Bounds on the charge dispersion of a superconducting island with Josephson energy −12 cos φ + 30 cos 3φ + 12 cos 4φ + 2 cos 6φ

A superconducting island has H = 4(n − g)² + V in units of its charging energy e²/2C, with V = −12 cos φ + 30 cos 3φ + 12 cos 4φ + 2 cos 6φ. The phase φ has period 2π, and n = −i d/dφ counts Cooper pairs, with no cut-off. The offset charge is g. Bound the charge dispersion, Δ, which is the ground energy at g = ½ minus that at g = 0.

Bounds, including derived ones, are rounded outwards (lower ones down, upper ones up). The relative width of Δ's interval comes from the printed numbers.

Gauging g away makes ψ periodic at g = 0 and antiperiodic at g = ½. Let E₀ be the lowest periodic level, and E₊ and E₋ the lowest even and odd antiperiodic ones, so that Δ = min(E₊, E₋) − E₀. In z = cos φ, V = 64z⁶ + 120z³ − 60z² − 102z + 10. Each of these states has the sign of a known function G, so μₜ = ∫zᵗ Gψ dφ are moments of a positive measure (Handy and Bessis). Write (H − E)Gh = GR, with primes for d/dz. Then ∫GRψ = 0 for h = zᵗ is their recursion, and their Hankel minors are nonnegative.
For E₀, with G = 1 and μ₀ = 1:
  R = (4z² − 4)h″ + 4zh′ + (64z⁶ + 120z³ − 60z² − 102z + 10 − E)h
  64μₜ₊₆ + 120μₜ₊₃ − 60μₜ₊₂ − 102μₜ₊₁ + [2(2t² + 5) − E]μₜ − 4t(t − 1)μₜ₋₂ = 0
  μ₆ = (−10 + E + 102μ₁ + 60μ₂ − 120μ₃)/64
  μ₇ = (−14μ₁ + Eμ₁ + 102μ₂ + 60μ₃ − 120μ₄)/64
  μ₈ = (8 − 26μ₂ + Eμ₂ + 102μ₃ + 60μ₄ − 120μ₅)/64
  μ₄μ₆ − μ₅² = (−10μ₄ + Eμ₄ + 102μ₁μ₄ + 60μ₂μ₄ − 120μ₃μ₄ − 64μ₅²)/64 ≥ 0
For E₊, with G = cos(φ/2) and μ₀ = 1:
  R = (4z² − 4)h″ + (8z − 4)h′ + (64z⁶ + 120z³ − 60z² − 102z + 11 − E)h
  64μₜ₊₆ + 120μₜ₊₃ − 60μₜ₊₂ − 102μₜ₊₁ + [(4t² + 4t + 11) − E]μₜ − 4tμₜ₋₁ − 4t(t − 1)μₜ₋₂ = 0
  μ₆ = (−11 + E + 102μ₁ + 60μ₂ − 120μ₃)/64
  μ₇ = (4 − 19μ₁ + Eμ₁ + 102μ₂ + 60μ₃ − 120μ₄)/64
  μ₈ = (8 + 8μ₁ − 35μ₂ + Eμ₂ + 102μ₃ + 60μ₄ − 120μ₅)/64
  μ₄μ₆ − μ₅² = (−11μ₄ + Eμ₄ + 102μ₁μ₄ + 60μ₂μ₄ − 120μ₃μ₄ − 64μ₅²)/64 ≥ 0
For E₋, with G = sin(φ/2) and μ₀ = 1:
  R = (4z² − 4)h″ + (8z + 4)h′ + (64z⁶ + 120z³ − 60z² − 102z + 11 − E)h
  64μₜ₊₆ + 120μₜ₊₃ − 60μₜ₊₂ − 102μₜ₊₁ + [(4t² + 4t + 11) − E]μₜ + 4tμₜ₋₁ − 4t(t − 1)μₜ₋₂ = 0
  μ₆ = (−11 + E + 102μ₁ + 60μ₂ − 120μ₃)/64
  μ₇ = (−4 − 19μ₁ + Eμ₁ + 102μ₂ + 60μ₃ − 120μ₄)/64
  μ₈ = (8 − 8μ₁ − 35μ₂ + Eμ₂ + 102μ₃ + 60μ₄ − 120μ₅)/64
  μ₄μ₆ − μ₅² = (−11μ₄ + Eμ₄ + 102μ₁μ₄ + 60μ₂μ₄ − 120μ₃μ₄ − 64μ₅²)/64 ≥ 0

An h with R > 0 contradicts this, and so excludes E. For G = 1 and E = −19.2,
  h = −z⁸ − 3z⁷ + z⁶ + 5z⁵ + 3.56z⁴ − 0.7z³ − 2.5z² − 2.25z − 0.644
  h′ = −8z⁷ − 21z⁶ + 6z⁵ + 25z⁴ + 14.24z³ − 2.1z² − 5z − 2.25
  h″ = −56z⁶ − 126z⁵ + 30z⁴ + 100z³ + 42.72z² − 4.2z − 5
  R = −64z¹⁴ − 192z¹³ + 64z¹² + 200z¹¹ − 72.16z¹⁰ + 357.2z⁹ + 400.8z⁸ − 794.4z⁷ − 451.616z⁶ + 528.88z⁵ + 163.192z⁴ − 132.92z³ − 15.74z² + 7.788z + 1.1952
R is positive for −1 < z < 1, with minimum 0.055 at z ≈ 0.426. Here h changes sign at z ≈ −0.453. Kept only where h < 0, so that hR < 0, the test function is a trial state of energy below E, so E₀ < −19.2.
For G = cos(φ/2) and E = −22,
  h = z⁶ − z⁵ − 0.7z⁴ − 0.1z³ + 0.5z² + 0.2z + 0.173
  h′ = 6z⁵ − 5z⁴ − 2.8z³ − 0.3z² + z + 0.2
  h″ = 30z⁴ − 20z³ − 8.4z² − 0.6z + 1
  R = 64z¹² − 64z¹¹ − 44.8z¹⁰ + 113.6z⁹ − 148z⁸ − 113.2z⁷ + 344.072z⁶ − 39.6z⁵ − 174.9z⁴ + 40.86z³ + 32.52z² − 11.046z + 0.909
R is positive for −1 < z < 1, with minimum 0.027 at z ≈ 0.166. As h > 0 too, the local energy E + R/h exceeds E, and E₊ > −22 (Barta).
The table has the best bounds found as more moments are used, each with an exactly checked h. Diagonalization guides the search for E.

moments up to | E₀ | E₊ | E₋ | Δ | seconds
z⁶ | [−44.3, 34.0] | [−43.1, 35.2] | [−43.2, 35.1] | ≤ 79.4 | 0.06
z⁸ | [−42.5, 32.9] | [−39.5, 28.4] | [−31.4, 30.8] | ≤ 70.9 | 0.08
z¹⁰ | [−26.4, −8.6] | [−26.5, −8.1] | [−24.7, −7.0] | ≤ 18.3 | 0.1
z¹² | [−23.0, −15.4] | [−21.3, −17.3] | [−21.6, −16.5] | ≤ 5.7 | 0.1
z¹⁶ | [−19.99, −19.66] | [−19.92, −19.74] | [−18.80, −18.66] | ≤ 0.25 | 0.2
z²⁰ | [−19.8288, −19.8213] | [−19.8263, −19.8221] | [−18.7464, −18.7451] | ≤ 0.0067 | 0.3
z²⁴ | [−19.825091, −19.825012] | [−19.824275, −19.824224] | [−18.745675, −18.745652] | [0.000737, 0.000867] | 0.5
z²⁸ | [−19.82505183, −19.82505154] | [−19.82424895, −19.82424865] | [−18.74566354, −18.74566308] | [0.00080259, 0.00080318] | 0.7

The last interval for Δ has a width of 7.3×10⁻⁴ times its midpoint. At g = ½ the ground state is even about φ = 0 in this gauge, and the first excitation energy lies in [1.07858511, 1.07858587].

The same method gives Δ as the capacitance is scaled, with V and the unit of energy kept. The factors 2 and 3 were not tried, as diagonalization gives too small a Δ there.

factor | Δ
0.5 | [0.0461526, 0.0461587]
1 | [0.00080259, 0.00080318]